Bounds on ground-state correlations in the spinless t–V model on a chain with hexagons and four sites per cell at n = 1/2

Spinless fermions move on an infinite one-dimensional lattice with sites A, B, C and D in each cell. Each cell's bonds, with the far end's cell offset in brackets, are of four types:
  α: A–B
  β: B–D, C–A(1)
  γ: C–D
  δ: D–C(1)
Coordination numbers are 2 for A and B, and 3 for C and D.

  H = Σ_bonds [−t T_ij + V q_i q_j],

with T_ij = c†_i c_j + h.c. and q_i = n_i − ½. Here t = 1 and V = 1.5. There are n = 1/2 fermions per site, or 2 per cell, and e is the ground-state energy per site. What can be proved about ⟨q(A0) q(B0)⟩ and ⟨T(B0,D0)⟩ and about other local means, in any ground state averaged over the translations and point symmetries of H? Sites are named by position, so B1 is site B of cell 1.

Bounds and proved ranges are rounded outwards (lower ends down, upper ends up), and a tiny safety margin can shift even round values. Percentages and ratios come from the printed numbers.

Averaging also over the particle–hole symmetry changes none of the means bounded here. The state's expectation values (moments) have the given density, and obey four more kinds of constraint. Minimizing and maximizing a mean over all symmetric moments that do so is a semidefinite program, whose dual certifies the range.

Positivity: ⟨O†O⟩ ≥ 0 for every O on one bond, and for all linear combinations of the following. Operators are taken from windows: those of radius 0 to 5, counted in bonds, around the site C0 hold 1, 4, 9, 14, 18 and 22 sites. The largest supplies c_i. That of radius 4 supplies n_i; c†_i c_j; c_i c_j; q_i c_j. Here a pair i, j is a bond. Adjoints are included. Positivity is also imposed for all O on the sites B0 C0 D0 A1 B1 C1. These involve 578 moments and give e ≥ −0.9319.

Energy: a ground state lies below every trial state. Uncorrelated sites, filled at random, have energy 0. A Hartree–Fock state (densities that differ by up to 0.41 on equivalent sites) gives e ≤ −0.8823. Matrix-product states of bond dimension 16 and 40 give e ≤ −0.9088 and −0.9091. So the moments' energy is held below −0.9091.

Stationarity: ⟨[H, O]⟩ = 0 for every number-conserving O. A search among O of low degree gave 28 independent equations with no new moments, raising the bound to −0.9314.

Stability: the state is a ground state of H − μN for some chemical potential μ, so ⟨O†[H − μN, O]⟩ ≥ 0. This is imposed for linear combinations of one-site operators from the window of radius 4. Particle–hole symmetry allows μ = 0, so they may add or remove particles. For Hermitian O it is the sum rule ⟨[O, [H, O]]⟩ ≥ 0:
  O = q(A1) gives ⟨T(A1,B1)⟩ + ⟨T(C0,A1)⟩ ≥ 0.

The table has the proved ranges as constraints are added, and then as some are weakened again.
constraints | ⟨q(A0) q(B0)⟩ | ⟨T(B0,D0)⟩ | seconds
single bonds and energy | −0.250 to 0.250 | −0.620 to 1.000 | <0.1
positivity and energy | −0.224 to −0.102 | 0.310 to 0.723 | 2
+ stationarity | −0.203 to −0.119 | 0.374 to 0.660 | 2
+ stability | −0.203 to −0.119 | 0.374 to 0.660 | 2
all four, with the mean-field ceiling −0.8823 | −0.214 to −0.074 | 0.301 to 0.739 | 2
no energy ceiling | −0.248 to 0.006 | −0.001 to 0.832 | 2
no energy ceiling and no stability | −0.250 to 0.250 | −0.767 to 0.850 | 2
For ⟨q(A0) q(B0)⟩, stationarity narrows the range by 31%. With no ceiling it is 3.0 times as wide, and there stability cuts 49% of the range. For ⟨T(B0,D0)⟩, stationarity narrows the range by 31%. With no ceiling it is 2.9 times as wide, and there stability cuts 48% of the range.

With all constraints, the proved ranges are these, beside uncertified values.
mean | bonds apart | proved range | best trial state | mean field
⟨T(B0,D0)⟩ | 1 | 0.374 to 0.660 | 0.501 | 0.505
⟨T(A0,B0)⟩ | 1 | 0.514 to 0.820 | 0.736 | 0.710
⟨T(D0,C1)⟩ | 1 | 0.302 to 0.615 | 0.446 | 0.447
⟨T(C0,D0)⟩ | 1 | 0.326 to 0.617 | 0.549 | 0.511
⟨q(A0) q(B0)⟩ | 1 | −0.203 to −0.119 | −0.171 | −0.161
⟨q(C0) q(D0)⟩ | 1 | −0.156 to −0.058 | −0.120 | −0.108
⟨q(D0) q(C1)⟩ | 1 | −0.162 to −0.054 | −0.095 | −0.093
⟨q(B0) q(D0)⟩ | 1 | −0.168 to −0.078 | −0.108 | −0.103
⟨q(C0) q(C1)⟩ | 2 | −0.027 to 0.114 | 0.037 | 0.043
⟨q(A0) q(D0)⟩ | 2 | 0.003 to 0.094 | 0.046 | 0.036
⟨q(B0) q(C0)⟩ | 2 | −0.002 to 0.089 | 0.041 | 0.038
⟨q(B0) q(C1)⟩ | 2 | −0.028 to 0.106 | 0.030 | 0.038

The ranges exclude none of the mean-field values. The energy itself is known to 2.5% of the 0.9091 gained over the uncorrelated sites: −0.9314 ≤ e ≤ −0.9091.